Three proposed lower bounds for BeHe⁵⁺ at R = 0.45

In atomic units and in the continuum, h = −∇²/2 − 4/r₁ − 2/r₂, with the centres fixed 0.45 apart. E is its lowest level.
Test these claims.
(a) Give the centres 3/4 and 1/4 of the kinetic energy: E ≥ −8/(3/4) − 2/(1/4).
(b) Each centre binds the electron by at most its own 1s energy, so E ≥ −8 − 2.
(c) The first atom has at least −8, and by Newton's theorem its cloud feels at most 2/0.45 from the other centre, so E ≥ −8 − 2/0.45.

Final and intermediate bounds are rounded outwards (lower ones down, upper ones up), with their coefficients and those of P rounded in the safe direction. Gaps come from the printed bounds.

1. A bound that holds. Put ξ = (r₁ + r₂)/0.45, η = (r₂ − r₁)/0.45, x = (1 − η)/2 and ψ = (ξ + c)^σ·e^(βη − pξ)P(x), with σ = 2.7/(2p) − 1. Then hψ/ψ + 2p²/0.45² = (GP/P − f)/(2r₁r₂), where y = 1/(ξ + c),
f = σ[2pc + σ + 1 − 2(p(c² − 1) + cσ)y + (σ − 1)(c² − 1)y²] and GP = x(1 − x)(4(p² − β²)P + 4βP′ − P″) + (1 − 2x)((2β − 0.9)P − P′).
By Barta's inequality, P > 0 and GP ≥ P·max f prove that h is at least −2p²/R², with R the distance between the centres. P comes from the power series, and a polynomial is nonnegative on [0, 1] if its coefficients' running sums are.
At p = 1.13, σ = 2.7/2.26 − 1 ≈ 0.19469, and c = 0.9 gives f ≤ 0.629 + 0.016y + 0.030y² ≤ 0.646 for 0 < y ≤ 1/1.9.
With β = 0.4, P = 1 − 0.746x + 0.634x² − 0.155x³ + 0.111x⁴ has GP − 0.646P = 0.002516x − 0.0011936x² − 0.001082x³ + 0.0356576x⁴ + 0.5001816x⁵ − 0.4959036x⁶, with running sums 0, 0.002516, 0.0013224, 0.0002404, 0.035898, 0.5360796, 0.040176.
So E ≥ −2·1.13²/0.45² ≥ −12.612.

2. A trial state. Take e^(−1.06ξ)Y with Y = 1 + 0.6η + 0.3η². The volume element is (ξ² − η²)dξ dη. So for charges Z₁ and Z₂ and a decay rate w in ξ, ⟨h⟩ = 2⟨w²(ξ² − 1) + (1 − η²)Y′²/Y² − R(Z₁ + Z₂)ξ − R(Z₁ − Z₂)η⟩/(R²⟨ξ² − η²⟩), with separate averages over ξ and η. The weight e^(−2.12ξ) on ξ > 1 gives ⟨ξ⟩ = 78/53 and ⟨ξ²⟩ = 6709/2809. Also
Y² = 1 + 1.2η + 0.96η² + 0.36η³ + 0.09η⁴ and (1 − η²)Y′² = 0.36 + 0.72η − 0.72η³ − 0.36η⁴.
The weight Y² has mean 1.338 on |η| < 1, and gives ⟨η⟩ = 236/669, ⟨η²⟩ = 5651/14049 and ⟨(1 − η²)Y′²/Y²⟩ = 48/223. So
⟨h⟩ ≈ 2(1.06²·1.38839 + 0.215247 − 2.7·1.47170 − 0.9·0.352765)/(0.45²(2.38839 − 0.402235)), and ⟨h⟩ ≤ −12.510.

3. The claims.
(a) comes to −18.667 (rounded down), and is sound. The best share for the first is 2/3, which gives −18.
(b) comes to −10, and is false: the trial state lies at least 2.51 below it. Each 1s energy uses the whole kinetic energy, and h has it only once.
(c) comes to −12.445 (rounded down), and is false: the trial state lies at least 0.065 below it. Newton's theorem needs a spherical cloud, and the electron can move towards the other centre.

Result: −12.612 ≤ E ≤ −12.51. Relative to the trial state's total binding, 12.51, the gaps are 0.82% (local energy) and 49.2% (claim (a)).